A spin-5 Bose gas with collision energies 1, 5, 4, 0, 3, 7: bounds for all particle numbers

N bosons of spin f = 5 share one spatial mode, so each has 11 states. With n_F the number of pairs of total spin F = 0, 2, 4, 6, 8, 10,
H = n₀ + 5 n₂ + 4 n₄ + 3 n₈ + 7 n₁₀.
Bound the ground-state energy E_N for every N, and the energy per pair e = lim 2E_N/N².

Bounds are rounded outwards (lower ones down, upper ones up). Pair fractions are rounded to sum to 1.

The energy per pair is linear in the fractions x_F of pairs with each F, and any condensate bounds it from above. In one Zeeman state the x_F are squared Clebsch–Gordan coefficients, and the energies are about 7 for |5⟩, 5.105 for |4⟩, 3.684 for |3⟩, 4.192 for |2⟩, 4.441 for |1⟩ and 4.124 for |0⟩. The lowest has x = (0, 0, 0, 28/85, 24/95, 135/323). Among all superpositions of two Zeeman states, the following have the two lowest interior minima. The state √p |3⟩ + √(1 − p) |−3⟩ has at most (5949/1615) p² + (5949/1615) (1 − p)² + 5.0615 p(1 − p), which is at most 3.108 at p = 1/2. The state √p |4⟩ + √(1 − p) |−3⟩ has at most (97/19) p² + (5949/1615) (1 − p)² + 4.6959 p(1 − p), which is at most 3.248 at p = 0.326. Varying all 11 amplitudes gives e ≤ 3.097, with x ≈ (0.0909, 0, 0.1259, 0.2406, 0.3239, 0.2187).

For k = 1, …, 10, the rank-k multipole's square, N + 2 Σ R_k(F) n_F with the 6j symbol R_k(F) = 11{5 5 F; 5 5 k}, isn't negative. So G_k = Σ R_k(F) x_F ≥ −1/(N − 1), which tends to 0. Minimizing over the x_F under such conditions bounds e from below. Start from e ≥ 0 at x₆ = 1, and each time impose the violated one that gains most. Only the closest runners-up are named, and bounds come from the unrounded minima.
1. G₁ = (−30 x₀ − 27 x₂ − 20 x₄ − 9 x₆ + 6 x₈ + 25 x₁₀)/30 is −0.3 there. Imposing G₁ ≥ 0 gives e ≥ 1.800, at x₆ = 2/5 and x₈ = 3/5. In its place, G₅ (which was −0.38) would give 1.416, G₂ (which was −0.38) would give 0.276 and G₆ (which was −0.096) would give 0.087.
2. G₂ = (390 x₀ + 277 x₂ + 60 x₄ − 149 x₆ − 174 x₈ + 225 x₁₀)/390 is −0.421 there. Imposing G₂ ≥ 0 gives e ≥ 2.198, at x₀ = 5/77, x₆ = 75/119 and x₁₀ = 57/187. In its place, G₃ (which was −0.051) would give 1.806.
3. G₅ = (−156 x₀ + 22 x₂ + 40 x₄ − 59 x₆ + 66 x₈ + 9 x₁₀)/156 is −2/7 there. Imposing G₅ ≥ 0 gives e ≥ 2.869, at x₀ = 0.200, x₆ ≈ 0.106, x₈ ≈ 0.547 and x₁₀ ≈ 0.147.
4. G₃ = (−2730 x₀ − 1232 x₂ + 805 x₄ + 1036 x₆ − 924 x₈ + 900 x₁₀)/2730 is −0.30 there. Imposing G₃ ≥ 0 gives e ≥ 3.096, at x₀ ≈ 0.091, x₄ ≈ 0.126, x₆ ≈ 0.240, x₈ ≈ 0.324 and x₁₀ ≈ 0.219. In its place, G₉ (which was −0.18) would give 3.091.
All 10 now hold. As Σ x_F = 1,
x₀ + 5 x₂ + 4 x₄ + 3 x₈ + 7 x₁₀ = 143042/46189 + (640137/461890) G₁ + (83933/21318) G₂ + (124112/31977) G₅ + (122612/159885) G₃ + (148/969) x₂,
so for every N, (143042/46189) N(N − 1) − (125608/12597) N ≤ 2E_N ≤ 3.097 N(N − 1).

Before rounding, the two sides agree within 10⁻⁵, so no condensate beats the best one found by more than that, while the mean over all pair states is 130/33. Unrounded, the best condensate has, for k ≤ 8, G₁ ≈ 0, G₂ ≈ 0, G₃ ≈ 0, G₄ ≈ 0.15, G₅ ≈ 0, G₆ ≈ 0.20, G₇ ≈ 0, G₈ ≈ 0.21.

At finite N, the bounds on E_N are:
N | ≥ (same certificate) | ≥ (linear program at this N) | ≤ (diagonalization) | ≤ (condensate)
5 | 6.0 | 8.4 | 21.0 | 31.0
6 | 16.5 | 18.7 | 32.8 | 46.5
8 | 46.8 | 47.9 | 69.7 | 86.8
9 | 66.6 | 66.8 | 93.0 | 111.5
12 | 144.5 | 144.5 | 178.2 | 204.5